An electron in a tetragonal nanocrystal with 12 facets

In nm, the crystal is cut out by x ≤ 2 and x + y + z ≤ 3, with their images under all sign changes and the exchange of x and y. Bound the lowest eigenvalue λ of the continuum −∇² with hard walls, and the confinement energy 38.1λ/m meV for an effective mass of m = 0.25 electron masses.

Bounds are rounded outwards (lower ones down, upper ones up). Gaps, percentages and energies in meV come from the printed bounds.

facet | copies | corners | area | distance from (0, 0, 0) | copies×area/distance
x = 2 | 4 | (2, 0, −1), (2, 1, 0), (2, 0, 1), (2, −1, 0) | 2 | 2 | 4
x + y + z = 3 | 8 | (2, 1, 0), (1, 2, 0), (0, 2, 1), (0, 0, 3), (2, 0, 1) | 7√3/2 | √3 | 28

The volume is 16/3 + 28 = 100/3, and a ball of that volume has a lower level (Faber–Krahn), so λ ≥ 2.476. A trial state that is constant on scaled copies of the surface gives λ ≤ π²Σ(area/distance)/(3×volume) ≈ π²×32.000/(3×33.333), at most 3.159.

The section at height z or −z has the area S = 14 − 4z − 2z² for 0 ≤ z ≤ 1 and 18 − 12z + 2z² for 1 ≤ z ≤ 3. By Faber–Krahn in the plane it costs at least V = (2.4048255…)²π/S, so the lowest level of −f″ + Vf is a lower bound. With each slab's least V, integrate −f″ + Vf = 2.24f downwards from f(3) = 0:

down to z | largest S | V ≥ | −f′/f
2.8 | 0.08000 | 227 | 15.1
2.6 | 0.3200 | 56.7 | 7.65
2.4 | 0.7200 | 25.2 | 5.13
2.2 | 1.280 | 14.1 | 3.80
2 | 2.000 | 9.08 | 2.98
1.8 | 2.880 | 6.30 | 2.40
1.6 | 3.920 | 4.63 | 1.95
1.4 | 5.120 | 3.54 | 1.60
1.2 | 6.480 | 2.80 | 1.30
1 | 8.000 | 2.27 | 1.03
0.8 | 9.520 | 1.90 | 0.800
0.6 | 10.88 | 1.66 | 0.588
0.4 | 12.08 | 1.50 | 0.392
0.2 | 13.12 | 1.38 | 0.202
0 | 14.00 | 1.29 | 0.0091

With no node and f still growing at the middle, λ ≥ 2.24. Among states even under x → −x, y → −y and z → −z, Liu's Crouzeix–Raviart bound (7866 faces) puts the first two levels above 2.53 and 6.83. Given the second, Lehmann–Goerisch turns each Ritz upper bound into a lower one, here with polynomials on 36 tetrahedra:

degree | functions | lower | upper | gap/upper | time
2 | 66 | 2.647 | 2.688 | 1.5% | 20 ms
3 | 201 | 2.6617 | 2.6632 | 0.056% | 30 ms
4 | 452 | 2.66222 | 2.66250 | 0.011% | 50 ms
6 | 1446 | 2.662342 | 2.662375 | 0.0012% | 0.2 s

With 2.662342 ≤ λ ≤ 2.662375, the energy is 405.740 to 405.746 meV, of which Faber–Krahn proves 93% and the slices 84%. The lowest level that is odd under x → −x lies in [5.4415, 5.4430], by the same method, so it is 423.53 to 423.78 meV higher. The lowest level that is odd under z → −z lies in [5.28029, 5.28090], by the same method, so it is 398.97 to 399.07 meV higher.